Heat-bath dynamics of sequences of 3 letters with forbidden neighbours

Each site of an infinite chain holds one of a, b, c. There may be no string cc. A configuration's weight has a factor 3 for each b and 2 for each c. At rate 1 each site is redrawn given all the others. Bound the generator's gap Δ in equilibrium.

All bounds are rounded outwards (lower ones down, upper ones up). The percentage width comes from the printed bounds, as does the percentage after “at least”, which is rounded down.

Minus the generator is H = Σhᵢ, with projectors hᵢ = 1 − (conditional average over site i). In each context, with a dot for that site, the odds of a:b:c are
1:3:2 in a·a a·b b·a b·b
1:3:0 in a·c b·c c·a c·b c·c
The moves connect all fillings of 2 or more sites, so only constants are invariant.

Path coupling gives Δ ≥ κ if a one-site difference between two copies always heals faster, by κ, than it spreads. The same update rule extends to forbidden configurations, so the copies may pass through those. The difference heals at rate 1, and spreads at the total variation by which it shifts a neighbour's law. When the site beyond is a, b, c, that is:
difference | either side | worst total
a/b | 0, 0, 0 | 0
a/c | 1/3, 1/3, 0 | 2/3
b/c | 1/3, 1/3, 0 | 2/3
So κ = 1 − 2/3 = 1/3.

On 2 free sites (in parentheses) between fixed ones, the nonzero blocks of H are
a(aa,ab,ac,ba,bb,bc,ca,cb)a (and 3 more with this spectrum): [[20,−6,−4,−6,0,0,−4,0], [−2,16,−4,0,−6,0,0,−4], [−2,−6,17,0,0,−9,0,0], [−2,0,0,16,−6,−4,−4,0], [0,−2,0,−2,12,−4,0,−4], [0,0,−3,−2,−6,11,0,0], [−2,0,0,−6,0,0,17,−9], [0,−2,0,0,−6,0,−3,11]]/12, eigenvalues 0, 2/3, 1 (×2), 4/3, 2 (×3)
a(aa,ab,ba,bb,ca,cb)c (and 3 more with this spectrum): [[19,−9,−6,0,−4,0], [−3,13,0,−6,0,−4], [−2,0,15,−9,−4,0], [0,−2,−3,9,0,−4], [−2,0,−6,0,17,−9], [0,−2,0,−6,−3,11]]/12, eigenvalues 0, 1 (×3), 2 (×2)
c(aa,ab,ba,bb)c: [[6,−3,−3,0], [−1,4,0,−3], [−1,0,4,−3], [0,−1,−1,2]]/4, eigenvalues 0, 1 (×2), 2

A short certificate, checked exactly, is M = {h₁,h₂} + ΣᵢΣ_P aᵢ(P) Pᵢ ≥ 0, where h = ΣP, with one projector P for each context:
context | a₁, a₂ | 1 − Σa
a·a, a·b, b·a, b·b | 1/3, 1/3 | 1/3
a·c, b·c, c·a, c·b, c·c | 1/2, 1/6 | 1/3
The anticommutators have total weight 1 at distance 1, as in H², and farther terms commute and have products ≥ 0. So the translates of M add up to at most H² − (1/3)H, and Δ ≥ 1/3.

The transfer matrix on a, b, c is [[1,3,2], [1,3,2], [1,3,0]]. From x(x² − 4x − 8) = 0 its top eigenvalue is 2 + 2√3, with left vector (1, 3, 1.464) and right (1, 1, 0.7321). Unrounded, these give P(aa) = 0.0361, P(ab) = 0.108, P(ac) = 0.0528, P(ba) = 0.108, P(bb) = 0.325, P(bc) = 0.158, P(ca) = 0.0528, P(cb) = 0.158, which add up to 1 before rounding.

Upper bounds. A test function Σₓe^(ikx)uₓ gives Δ ≤ f/S, its Dirichlet form over its variance, per site. Below, [w] is 1 where the string w occurs and 0 elsewhere. For u = [c] at k = π, f sums probability × rate × |change|² over one direction of each move that contributes: (c→a) 0.2113 × 1/6 × 1; (c→b) 0.2113 × 1/2 × 1. S is the Fourier sum of the covariances at all distances, and both come from unrounded values. The best few distinct bounds from each length of string, with k the best multiple of π/2 or π/3 for each u:
u | mean | covariance at distance 0, 1, … | k | S | f | Δ ≤
[b] | 0.592 | 0.242, −0.0251, 0.00673 | π | 0.310 | 0.227 | 0.733
[c] | 0.211 | 0.167, −0.0447, 0.0120 | π | 0.2887 | 0.1409 | 0.489
[a] − [c] | −0.0142 | 0.408, −0.0698, 0.0187 | π | 0.599 | 0.368 | 0.615
[b] − [c] | 0.380 | 0.658, −0.137, 0.0366 | π | 1.032 | 0.5793 | 0.562
[bb] | 0.325 | 0.219, 0.0728, −0.00757 | π/2 | 0.233 | 0.281 | 1.21
[bc] | 0.158 | 0.133, −0.0251, 0.00673 | π | 0.2020 | 0.1453 | 0.720
[bcb] | 0.119 | 0.105, −0.0141, 0.00976 | π | 0.1553 | 0.1506 | 0.970
[cbc] | 0.0425 | 0.0407, −0.00180, 0.00673 | π | 0.0627 | 0.0786 | 1.26
Optimizing u on 2, 3, 4, 5, 6 sites (5, 14, 38, 104, 284 parameters, 0.8 s) gives Δ ≤ 0.4881, 0.479483, 0.479483, 0.479483, 0.479483 at k = π.

Lower bounds. Let εₘ be the least nonzero level of m consecutive terms with the worst fixed boundary. Terms more than 1 apart commute, so their products are ≥ 0, and ‖h‖ ≤ 1. Squaring the block and adding its translates, as Knabe did, then gives Δ ≥ (mεₘ − 1)/(m − 1). Gosset and Mozgunov's weights j(m + 1 − j) on the terms give (35/32)(ε₅ − 1/7) at m = 5. More flexibly, a semidefinite program makes Σᵢⱼhᵢhⱼ/(m − |i − j|) − γΣhᵢ/m + Y⊗1 − 1⊗Y ≥ 0 on the block, where Y acts on the excited states of m − 1 terms, within each class of strings that they connect. Over all translates Y cancels and only distant products are missing, so H² ≥ γH and Δ ≥ γ.
m | largest matrix | εₘ ≥ | that boundary | Knabe | Gosset–Mozgunov | unknowns in Y | γ | seconds
2 | 8 | 2/3 | a…a | 1/3 | 1/3 | 17 | 0.333 | 0.06
3 | 22 | 0.5879 | a…a | 0.381 | 0.399 | 178 | 0.468 | 0.1
4 | 60 | 0.5523 | a…a | 0.403 | 0.419 | 1470 | 0.479482 | 1
5 | 164 | 0.5319 | a…a | 0.414 | 0.425 | – | not run | 0.1

What mattered at m = 4. Each version of that inequality is limited by a worst block state (uncertified), whose products at distance 0, 1, … add up to about the best γ, in units of its energy. With Y = 0 it has 15, 35, 35, 15% of its energy on successive terms (averaged over degenerate states), whereas Y forces equal shares.
version | % of its energy in the leading contexts | products by distance | γ
Y = 0 | b·b: 50, a·b: 21, b·a: 21, a·a: 8 | 1.000, −0.609, 0.021, ≈0 | 0.412
no products beyond distance 1 | b·b: 56, a·b: 19, b·a: 19, a·a: 6 | 1.000, −0.598 | 0.402
full | b·b: 56, a·b: 19, b·a: 19, a·a: 6 | 1.000, −0.542, 0.022, ≈0 | 0.479482

So 0.479482 ≤ Δ ≤ 0.479483, a width of under 0.001% of the upper bound. The level ε₅ exceeds Δ by at least 10%.